Bounds from concavity in the Kondo lattice model on the chain of linked triangles at n = 1/2

Spin-½ electrons move on an infinite one-dimensional lattice with sites A, B and C in each cell. Each site i also has a localized spin ½, labelled i′. Each cell's bonds, with the far end's cell offset in brackets, are of three types:
  α (in triangles): A–B, B–C
  β (in triangles): A–C
  γ (links): C–A(1)
Coordination numbers are 3 for A and C, and 2 for B.

  H = −Σ_bonds t T_ij + Σ_sites J_K S_i·S_i′,

with T_ij = Σ_σ (c†_iσ c_jσ + h.c.), n_i = n_i↑ + n_i↓ and S_i the spin at i. Here t = 1 and J_K = 1.5. There are n = 1/2 electrons per site, or 3/2 per cell, and e is the ground-state energy per site. What do energy bounds at other values of J_K prove about w = ⟨∂H/∂J_K⟩ per site, in any ground state at J_K = 1.5?

Bounds on e and w are rounded outwards (lower ones down, upper ones up). Gaps come from the printed numbers.

Here w = (2/3)⟨S_i·S_i′ on A and C⟩ + (1/3)⟨S_i·S_i′ on B⟩, averaged over equivalent terms. The ground state at J_K = 1.5 is a trial state at any other J_K, so e(J_K) ≤ e(1.5) + (J_K − 1.5)w. A lower bound at a larger J_K therefore limits w from below, and one at a smaller J_K from above.

Lower bounds come from Anderson's argument. In a symmetry-averaged state equivalent terms have equal means, so one cell of H − μ Σ n_i has the same mean as any cluster operator h with the same total coefficient for each type of term. That mean is at least the lowest level of h over all particle numbers, or the sum of these if several clusters share h. The equivalent sites are A ~ C. The coefficients are optimized on the sites A0 B0 C0 (I) and B0 C0 A1 (II), and then on C0 A1 B1 C1 A2, there with T_ij and S_i·S_j allowed on further pairs, in 2 s a point. Sites are named by position, so B1 is site B of cell 1. Upper bounds are from matrix-product states of bond dimension up to 56. The gap between the two is given relative to the energy that the upper bound gains over uncorrelated sites, filled at random so as to minimize just the on-site terms.

At J_K = 1.5, with sites numbered from 1 as listed, the coefficients on three sites, at μ = −2.23, round to
  h on I = −1.34(T_12 + T_23)/2 − T_13 + 1.74(S_1·S_1′ + S_3·S_3′)/2 + 1.14 S_2·S_2′ + 2.39(n_1 + n_3)/2 + 1.56 n_2.
  h on II = −0.66 T_12 − T_23 + 0.76 S_2·S_2′ + 0.5 S_3·S_3′ + 0.36 S_1·S_1′ + 1.29 n_2 + 0.78 n_3 + 0.67 n_1.
With 0, 1, 2, … electrons the lowest levels are about 0.00, −0.750, −0.750, 0.49, 2.42, 5.04, 7.90 on I; 0.00, −0.514, −0.518, −0.02, 0.91, 2.84, 5.48 on II. The proved minima give e ≥ [−0.7502 − 0.5176 − 2.23 × 1.5]/3 ≥ −1.538. A separate certificate, not shown, has less rounded coefficients, and its own minima over all particle numbers give −1.537.

At J_K = 3, the coefficients on three sites, at μ = −2.44, round to
  h on I = −1.46(T_12 + T_23)/2 − T_13 + 3.87(S_1·S_1′ + S_3·S_3′)/2 + 2.41 S_2·S_2′ + 2.76(n_1 + n_3)/2 + 1.9 n_2.
  h on II = −0.54 T_12 − T_23 + 1.3 S_2·S_2′ + 0.83 S_3·S_3′ + 0.59 S_1·S_1′ + 1.31 n_2 + 0.81 n_3 + 0.54 n_1.
The levels are about 0.00, −1.267, −1.264, −0.75, 1.71, 5.23, 9.32 on I; 0.00, −0.698, −0.700, −0.37, 0.63, 2.41, 5.32 on II. The proved minima give e ≥ [−1.2668 − 0.7004 − 2.44 × 1.5]/3 ≥ −1.876. A separate certificate with less rounded coefficients gives −1.875.

The table's other lower bounds, including all those on 5 sites, come from separate certificates that are not shown. Unless stated otherwise, what follows uses the better lower bound in each row.
J_K | lower bound, 3 sites | lower bound, 5 sites | upper bound | uncorrelated sites | gap
0 | −1.367 | −1.259 | – | – | –
0.375 | −1.397 | −1.264 | – | – | –
0.75 | −1.435 | −1.282 | −1.207 | −0.281 | 8.1%
1.125 | −1.481 | −1.315 | – | – | –
1.5 | −1.537 | −1.367 | −1.307 | −0.563 | 8.1%
2.25 | −1.683 | −1.523 | – | – | –
3 | −1.875 | −1.733 | −1.693 | −1.125 | 7.0%
4.5 | −2.344 | −2.224 | – | – | –
6 | −2.855 | −2.749 | – | – | –

The chords from J_K = 1.5 are:
  to 0: w ≤ (−1.307 + 1.259)/1.5 ≤ −0.032
  to 0.375: w ≤ (−1.307 + 1.264)/1.125 ≤ −0.038
  to 0.75: w ≤ (−1.307 + 1.282)/0.75 ≤ −0.033
  to 1.125: w ≤ (−1.307 + 1.315)/0.375 ≤ 0.022
  to 2.25: w ≥ (−1.523 + 1.307)/0.75 ≥ −0.288
  to 3: w ≥ (−1.733 + 1.307)/1.5 ≥ −0.284
  to 4.5: w ≥ (−2.224 + 1.307)/3 ≥ −0.306
  to 6: w ≥ (−2.749 + 1.307)/4.5 ≥ −0.321
So −0.284 ≤ w ≤ −0.038, from J_K = 3 and 0.375. The trial state has −0.182 (uncertified). With three sites the range is −0.344 to 0.040. The short chord to 2.25 is not the best, and over so small a step the gap 0.06 amounts to 0.080 in w.

At J_K = 0.75 the best chords go to 2.25 and 0: w ≥ (−1.523 + 1.207)/1.5 ≥ −0.211 and w ≤ (−1.207 + 1.259)/0.75 ≤ 0.070, against −0.085 in the trial state.
At J_K = 3 the best chords go to 6 and 2.25: w ≥ (−2.749 + 1.693)/3 ≥ −0.352 and w ≤ (−1.693 + 1.523)/0.75 ≤ −0.226, against −0.310 in the trial state.
Thus w falls by at least 0.015 from J_K = 0.75 to 3. Concavity also fills in the table: e(1.875) is at least the average of −1.367 and −1.523, so at least −1.445, and at most −1.307 + 0.375 × (−0.038) ≤ −1.321.